Closed-form bounds for a C₁₅H₁₁ radical with three hexagons in the Hubbard model

The molecule is C₁₅H₁₁, with the SMILES C=Cc1cc2c3c(cccc3c1)[CH]C=C2. Its 15 carbons, numbered in that order, have one π orbital each, and the 17 bonds are 1–2–…–12, 13–14–15, 3–12, 5–15, 6–11 and 7–13. The Hamiltonian is H = −t Σ hᵢⱼ + U Σ nᵢ↑nᵢ↓, where hᵢⱼ = Σσ (c†ᵢσ cⱼσ + h.c.) hops along a bond. Here t = 1 and U = 2, so energies are in units of t.

We bracket E₀, the lowest energy of this finite lattice model with 15 π electrons, from the bond graph and its spectrum. Working figures are rounded, while bounds come from interval arithmetic.

Bounds are rounded outwards (lower ones down, upper ones up), and working figures to the nearest. Gaps and percentages come from the printed bounds, and a percentage after “at least” is rounded down.

The graph is bipartite, with the eight atoms 2, 4, 6, 8, 10, 12, 13 and 15 on one sublattice and seven on the other, so by Lieb's theorem the ground state has spin 1/2. Its adjacency matrix A has one zero eigenvalue, and the others are ±x, where y = x² solves y⁷ − 17y⁶ + 112y⁵ − 370y⁴ + 659y³ − 631y² + 300y − 54 = 0. So x = 2.4716, 1.9065, 1.7321, 1.3447, 1 (twice) and 0.6696. Dropping the repulsion gives E₀ ≥ −2Σx ≥ −20.249.

At half filling the repulsion equals Σ(nᵢ − 1)². Give each atom all of its repulsion and half of each hop. Its d neighbours act as one orbital with hopping √d/2, so that star's lowest energy is 0.5 − √(0.25 + d). With one of degree 1, nine of degree 2 and five of degree 3, E₀ ≥ −0.6181 − 9×1.0000 − 5×1.3028 = −16.1321.

Langer and Mattis's bound splits H − 7.5 by spin, into two copies of Tσ + 0.5Σsᵢ(nᵢσ − ½), where Tσ is one spin's hopping and sᵢ = 2nᵢ,−σ − 1 = ±1 is conserved. With s the diagonal matrix of those signs, each is at least −½tr√(A² + 0.25 − 0.5(As + sA)). Changing sign on one sublattice reverses only the last term, so by concavity it can be dropped:
E₀ ≥ 7.5 − tr√(A² + 0.25) ≈ 7.5 − 2(2.5217 + 1.9710 + 1.8028 + 1.4346 + 2×1.1180 + 0.8357) − 0.5 = −14.6036, and the certified bound is E₀ ≥ −14.604.

For upper bounds, let the two spins fill the negative levels of −A with opposite staggered potentials ±Δ. At Δ = 0.3, with ω = √(x² + Δ²), each eigenvalue ±x contributes −x²/ω to the hopping energy and Δ/ω to the total staggered moment.

x | eigenvalues | ω | x²/ω | Δ/ω
2.4716 | 2 | 2.4897 | 2.4536 | 0.1205
1.9065 | 2 | 1.9300 | 1.8833 | 0.1554
1.7321 | 2 | 1.7579 | 1.7067 | 0.1707
1.3447 | 2 | 1.3778 | 1.3124 | 0.2177
1.0000 | 4 | 1.0440 | 0.9579 | 0.2874
0.6696 | 2 | 0.7337 | 0.6111 | 0.4089
0.0000 | 1 | 0.3000 | 0.0000 | 1.0000

The hopping energy is −19.7658, and the moment per atom is m = 0.28640. Each atom's double occupancy is (1 − mᵢ²)/4, and uneven moments only lower the total, so this spin-density wave's repulsion is at most 7.5(1 − m²) ≈ 6.8848, and E₀ ≤ −12.880. A self-consistent unrestricted determinant reaches −12.927, with |n↑ − n↓| = 0.38 (1), 0.37 (4, 12), 0.32 (8, 10, 13, 15), 0.27 (2), 0.20 (9, 14), 0.19 (3), 0.16 (5, 11), 0.15 (7) and 0.13 (6) on the atoms in brackets.

A product of singlets puts the six-electron ground state on the hexagon {3, 4, 5, 6, 11, 12} (at most −5.4094) and the two-electron one on 1–2, 7–8, 9–10 and 13–14 (1 − √5 = −1.2361 each), and leaves one electron on atom 15. The other seven bonds average to zero, so E₀ ≤ −10.353.

With the unrestricted determinant, −14.604 ≤ E₀ ≤ −12.927, a gap of 13% of that state's binding energy from separate atoms. A matrix-product state of bond dimension 200 reaches −13.843, so at least 54% of that gap is on the upper side. Redoing the closed-form constructions at other U gives:

U | E₀ ≥ | ≤ spin-density wave | ≤ product of singlets | gap to the best of these
0.5 | −18.589 | −18.382 | −14.337 | 1.1%
1 | −17.103 | −16.525 | −12.847 | 3.5%
4 | −11.054 | −7.804 | −6.982 | 42%
8 | −7.160 | −4.151 | −3.936 | 72%
16 | −4.028 | −2.112 | −2.045 | 91%